Temple's bound with a proved gap for an eight-site piece of the triangular lattice in the Hubbard model

The sites, with one orbital each, lie on a triangular grid:

 1   2   3
   4   5   6
 7       8

The 12 nearest-neighbour bonds are 1–2–3, 4–5–6, 1–4, 2–4, 2–5, 3–5, 3–6, 4–7, 5–8 and 6–8. The Hamiltonian is H = −t Σ hᵢⱼ + U Σ nᵢ↑nᵢ↓, where hᵢⱼ = Σσ (c†ᵢσ cⱼσ + h.c.) hops along a bond. Here t = 1 and U = 2, so energies are in units of t.

With six electrons and total spin 0, this finite lattice model has 1,176 multiplets, with energies E₀ ≤ E₁ ≤ …. We bound E₀ from both sides, using only products of the Hamiltonian with vectors.

Bounds are rounded outwards: lower ones (including Temple's ρ) down, and upper ones (the mean energies) up. Differences and percentages come from the printed numbers.

Temple's inequality says that a state with mean energy m and variance σ² gives E₀ ≥ m − σ²/(ρ − m), provided that m < ρ ≤ E₁. It follows from ⟨(H − E₀)(H − ρ)⟩ ≥ 0. A Ritz value for E₁ is an upper bound, so it can't serve as ρ. But the repulsion is positive, so no level Eⱼ falls as U grows, and at U = 0 all are known. The one-electron levels are −3.4341, −1.7128, −0.4872, 0, 0.6512, 1.2064, 1.7766 and 2. Listing their occupations from the lowest up, the free singlets begin:

level | occupations | energy
E₀ | 222 | −11.2682
E₁ | 2211 | −10.7810
E₂ | 2202 | −10.2938
E₃ | 22101 | −10.1298
E₄ | 22011 | −9.6426
E₅ | 221001 | −9.5746
E₆ | 2121 | −9.5554
E₇ | 220101 | −9.0874
E₈ | 2112 | −9.0682
E₉ | 2210001 | −9.0044
E₁₀ | 22002 | −8.9914
E₁₁ | 21201 | −8.9042
E₁₂ | 22100001 | −8.7810
E₁₃ | 2201001 | −8.5172
E₁₄ | 220011 | −8.4362

The free E₁ gives ρ = −10.782, but at U = 2 the best trial state has m = −9.4470519, which is above it. So start from E₁₄ ≥ −8.437 and raise U in steps, with the start and the steps planned from the numerical low spectrum up to the final U. Eⱼ ≥ x means that at most j levels lie below x, so finding i of them in a window under x leaves at most j − i below the window, there and at all larger U. Residuals verify each value to 10⁻⁴ (0.04 s in all, without the planning).

U | known | eigenvalues found below that | conclusion
0.05 | E₁₄ ≥ −8.437 | −8.4586 | E₁₃ ≥ −8.459
0.25 | E₁₃ ≥ −8.459 | −8.4807, −8.5983, −8.6613, −8.7146, −8.7565, −8.8084 | E₇ ≥ −8.809
0.55 | E₇ ≥ −8.809 | −8.8573, −8.9389, −9.0261 | E₄ ≥ −9.027
1.05 | E₄ ≥ −9.027 | −9.0569, −9.18592 | E₂ ≥ −9.187
1.45 | E₂ ≥ −9.187 | −9.2016 | E₁ ≥ −9.202

So ρ = −9.202 is valid at U = 2, whereas such a chain from E₁₂ or E₁₃ is estimated to end near −9.34 or −9.25. The trial states are Lanczos vectors grown from the free ground singlet, which has Σ⟨nᵢ↑nᵢ↓⟩ = 0.0736 + 0.1797 + 0.1240 + 0.2052 + 0.0976 + 0.1177 + 0.2316 + 0.1317 = 1.1611, and so m ≈ −11.2682 + 2×1.1611. The tridiagonal matrix begins with −8.95, −2.66, −1.11, 1.21, 1.71 on its diagonal and 1.50, 3.33, 4.70, 5.58 beside it. Lehmann's bound is Temple's for the vector of the same Krylov space that makes it highest. Widths are shares of the 0.501 that m gains in all.

Lanczos steps | m ≥ E₀ | σ² | ρ − m | Temple | width | Lehmann | width
0 | −8.946 | 2.26 | −0.256 | no bound | – | no bound | –
1 | −9.287 | 0.543 | 0.085 | −15.7 | 1280% | −15.0 | 1140%
2 | −9.367 | 0.259 | 0.165 | −10.94 | 314% | −10.43 | 212%
3 | −9.402 | 0.144 | 0.200 | −10.13 | 145% | −9.81 | 81%
4 | −9.422 | 0.0895 | 0.220 | −9.83 | 81% | −9.62 | 40%
6 | −9.4414 | 0.0260 | 0.2394 | −9.56 | 24% | −9.491 | 9.9%
8 | −9.4458 | 0.00427 | 0.2438 | −9.464 | 3.6% | −9.4556 | 2.0%
10 | −9.4467 | 0.00117 | 0.2447 | −9.4515 | 0.96% | −9.4490 | 0.46%
12 | −9.44694 | 0.000329 | 0.24494 | −9.4483 | 0.27% | −9.44754 | 0.12%
15 | −9.447037 | 0.000070 | 0.245037 | −9.44733 | 0.058% | −9.44715 | 0.023%
20 | −9.4470519 | 0.00000040 | 0.2450519 | −9.447054 | 0.00042% | −9.447053 | 0.00022%

Taking E₀ ≈ −9.4470519, after six steps the upper bound is off by 0.0057 and Temple's by 0.11. The inequality allows the admixed states to sit at ρ, 0.245 above E₀, while their typical excitation energy σ²/(m − E₀) is 0.0260/0.0057 ≈ 4.6. The numerical E₁ ≈ −8.756 in place of ρ would narrow Temple's last bracket by a factor of 2.82. Temple's last bound is −9.447054, and Lehmann's best gives −9.447053 ≤ E₀ ≤ −9.4470519. This singlet is nondegenerate, with the next at least 0.2450519 higher.